Three proposed lower bounds for three attracting masses, 3, 5 and 7

In the 3D continuum (ħ = 1), three particles with masses 3, 5 and 7 have
H = p₁²/6 + p₂²/10 + p₃²/14 − 3/r₁₂ − 3/r₁₃ − 2/r₂₃.
E is the bottom of the spectrum at zero total momentum.
Test these claims.
(a) Give the pairs 8/15, 2/3 and 4/5 of their own relative kinetic energy, which divides their ground states by those numbers: E ≥ −(135/16)/(8/15) − 9.45/(2/3) − (35/6)/(4/5).
(b) The local energy of exp(−45r₁₂/16 − 3.15r₁₃ − 35r₂₃/12) is at least its value for a large triangle, where the 1/r terms vanish and no cosine exceeds 1: E ≥ (−135/16 − 9.45 − 35/6 − 189/16 − 105/16 − 21/4)/4.
(c) Replace each −g/r by its tangent in r², −3g/(2d) + gr²/(2d³), with g/d³ = 7mᵢmⱼ. All six modes then have frequency √105, so E ≥ 3√105 − 1.5·(945^(1/3) + 1323^(1/3) + 980^(1/3)).

Final and intermediate bounds are rounded outwards (lower ones down, upper ones up) unless marked otherwise, with their coefficients rounded in the safe direction. Gaps come from the printed bounds.

1. A trial state. Any state's mean energy bounds E from above. Put r₁₂ = x + y, r₁₃ = x + z, r₂₃ = y + z, with volume r₁₂r₁₃r₂₃ dx dy dz. For the weight exp(−αx − βy − γz), let Π = αβγ. In units of 1/Π³, the overlap (the integral of 1) is 2(α + β + γ)(αβ + αγ + βγ) − 4Π, and the integral of 1/r₁₂ is 2α²β² + (α + β + γ)Π. By parts, ψ = e^(−F) has ⟨p²⟩ = ⟨∇²F⟩/2. Take ψ = exp(−3r₁₂/2 − 2r₁₃ − 2r₂₃).
ψ² has (α, β, γ) = (7, 7, 8), Π = 392 and overlap 2·22·161 − 4·392 = 5516. 1/r₁₂ gives 2·49² + 8624 = 13426, 1/r₁₃ gives 2·56² + 8624 = 14896 and 1/r₂₃ gives 2·56² + 8624 = 14896.
Then p₁² gives (3/2)·13426 + 2·14896 = 49931, p₂² gives (3/2)·13426 + 2·14896 = 49931 and p₃² gives 2·14896 + 2·14896 = 59584. The kinetic energy is (1/6)·49931 + 0.1·49931 + (1/14)·59584 = 263564/15 and the net attraction is 3·13426 + 3·14896 + 2·14896 = 114758.
Multiplying the exponents by λ gives ⟨H⟩ ≤ 3.1855λ² − 20.804λ. At λ ≈ 3.265, E ≤ −20.804²/(4·3.1855) ≤ −33.96.

2. A bound that holds. Each of these momenta is conjugate to its pair's separation, and is squared using p₁ + p₂ + p₃ = 0:
k₁₂ = 0.54p₁ − 0.46p₂, k₁₂² = 0.54p₁² + 0.46p₂² − 0.2484p₃²
k₁₃ = 0.6p₁ − 0.4p₃, k₁₃² = 0.6p₁² − 0.24p₂² + 0.4p₃²
k₂₃ = p₂/2 − p₃/2, k₂₃² = −p₁²/4 + p₂²/2 + p₃²/2
The kinetic energy is at least 0.183k₁₂² + 0.157k₁₃² + 0.107k₂₃², term by term:
p₁²: 0.54·0.183 + 0.6·0.157 − (1/4)·0.107 ≤ 1/6
p₂²: 0.46·0.183 − 0.24·0.157 + (1/2)·0.107 = 0.1
p₃²: −0.2484·0.183 + 0.4·0.157 + (1/2)·0.107 ≤ 1/14
As ak² − g/r ≥ −g²/(4a), E ≥ −(9/0.183 + 9/0.157 + 4/0.107)/4 ≥ −35.98.

3. The claims.
(a) comes to −37.29 (rounded down), and is sound. At zero total momentum the pairs' kinetic energies add up to the total with the weights (mᵢ + mⱼ)/15, which are 8/15, 2/3 and 4/5.
(b) comes to −11.84 (rounded down), and is false: the trial state lies at least 22.12 below it. Those exponents are half the cusp values, so −3/(2r₁₂) − 3/(2r₁₃) − 1/r₂₃ is left over and the local energy has no lower bound.
(c) comes to −15.35 (rounded down), and is false: the trial state lies at least 18.61 below it. −1/r is concave in r², so its tangents lie above it, and the number is an upper bound.

Result: −35.98 ≤ E ≤ −33.96. Relative to the trial state's total binding, 33.96, the gaps are 5.9% (shared kinetic energy) and 9.8% (claim (a)).